Ground-state phase diagram of the hard-core lattice gas on the chain

The infinite chain has a site at every integer x, and R is the distance between two sites. Each site has an occupation n = 0 or 1, and H = Σ V nᵢnⱼ − Σ μ nᵢ, counting each pair once, with couplings labelled by symmetry class. No two particles may form a pair of class 1, 2 or 3.

class | R² | example | pairs per site
1 | 1 | 0 to 1 | 1
2 | 4 | 0 to 2 | 1
3 | 9 | 0 to 3 | 1
5 | 25 | −4 to 1 | 1
6 | 36 | −4 to 2 | 1

Bound the ground-state energy per site, E₀, for all real V₅, V₆ and μ.

With spatial averages θ = ⟨n⟩ and P = ⟨nᵢnⱼ⟩, the energy per site is E = −μθ + V₅P₅ + V₆P₆. An inequality that holds in every state of a small cluster can be averaged over all the cluster's symmetry images. That makes it a linear constraint on these moments in any configuration, periodic or not. Below, a, b, c, … are the values on a cluster's sites, in order, and brackets give the classes of their pairs.

On the straight row a at −5, b at 0, c at 1 [bc excluded; ab in class 5; ac in 6], the integer N = b+c−a has ⟨N⟩ = θ and ⟨N²⟩ = 3θ − 2P₅ − 2P₆, so N(N−1) ≥ 0 gives L₁ = θ − P₅ − P₆ ≥ 0.
On the straight row a at −2, b at −1, c at 0, d at 1, e at 2, f at 3, g at 4, add these lines, whose means follow the arrows:
  a + g − 2(b + c + d + e + f) → −8θ
  −(af + bg) → −2P₅
  −4ag → −4P₆
  2bf − (ae + cg) → 0, in a further class 4, with R² = 16
Over 14 allowed states the least sum is −2, so L₂ = 1 − 4θ − P₅ − 2P₆ ≥ 0.

These, with the obvious P₅ ≥ 0 and P₆ ≥ 0, enclose a polytope with 4 vertices. As E is linear, its least value at a vertex bounds E₀ from below.

vertex | k with Lₖ = 0 | θ | P₅ | P₆ | E
I | 1 | 0 | 0 | 0 | 0
II | 2 | 1/4 | 0 | 0 | −μ/4
III | 1, 2 | 1/5 | 1/5 | 0 | (V₅ − μ)/5
IV | 1, 2 | 1/6 | 0 | 1/6 | (V₆ − μ)/6

Periodic structures realize these:
I: the empty lattice.
II: particles only where x ≡ 0 mod 4 (4-site cell).
III: particles only where x ≡ 0 mod 5 (5-site cell).
IV: particles only where x ≡ 0 mod 6 (6-site cell).

As all 4 are realized, the bound is always exact. A realized vertex is a ground state wherever no adjacent vertex (in brackets) is lower:
I: μ ≤ 0 (II), V₅ ≥ μ (III), V₆ ≥ μ (IV).
II: μ ≥ 0 (I), 4V₅ + μ ≥ 0 (III), 2V₆ + μ ≥ 0 (IV).
III: μ ≥ V₅ (I), 4V₅ + μ ≤ 0 (II), 5V₆ + μ ≥ 6V₅ (IV).
IV: μ ≥ V₆ (I), 2V₆ + μ ≤ 0 (II), 6V₅ ≥ 5V₆ + μ (III).

The last table starts from the box in which each moment has its own range, and admits the Lₖ by cluster size. It counts the region's vertices and those that a structure realizes. The searches whose results were kept took 0.08 s, with candidate clusters and inequalities already listed.

inequalities | vertices | realized | relative volume
none | 8 | 1 | 720
up to 3 sites | 4 | 1 | 120
up to 7 sites | 4 | 4 | 1.00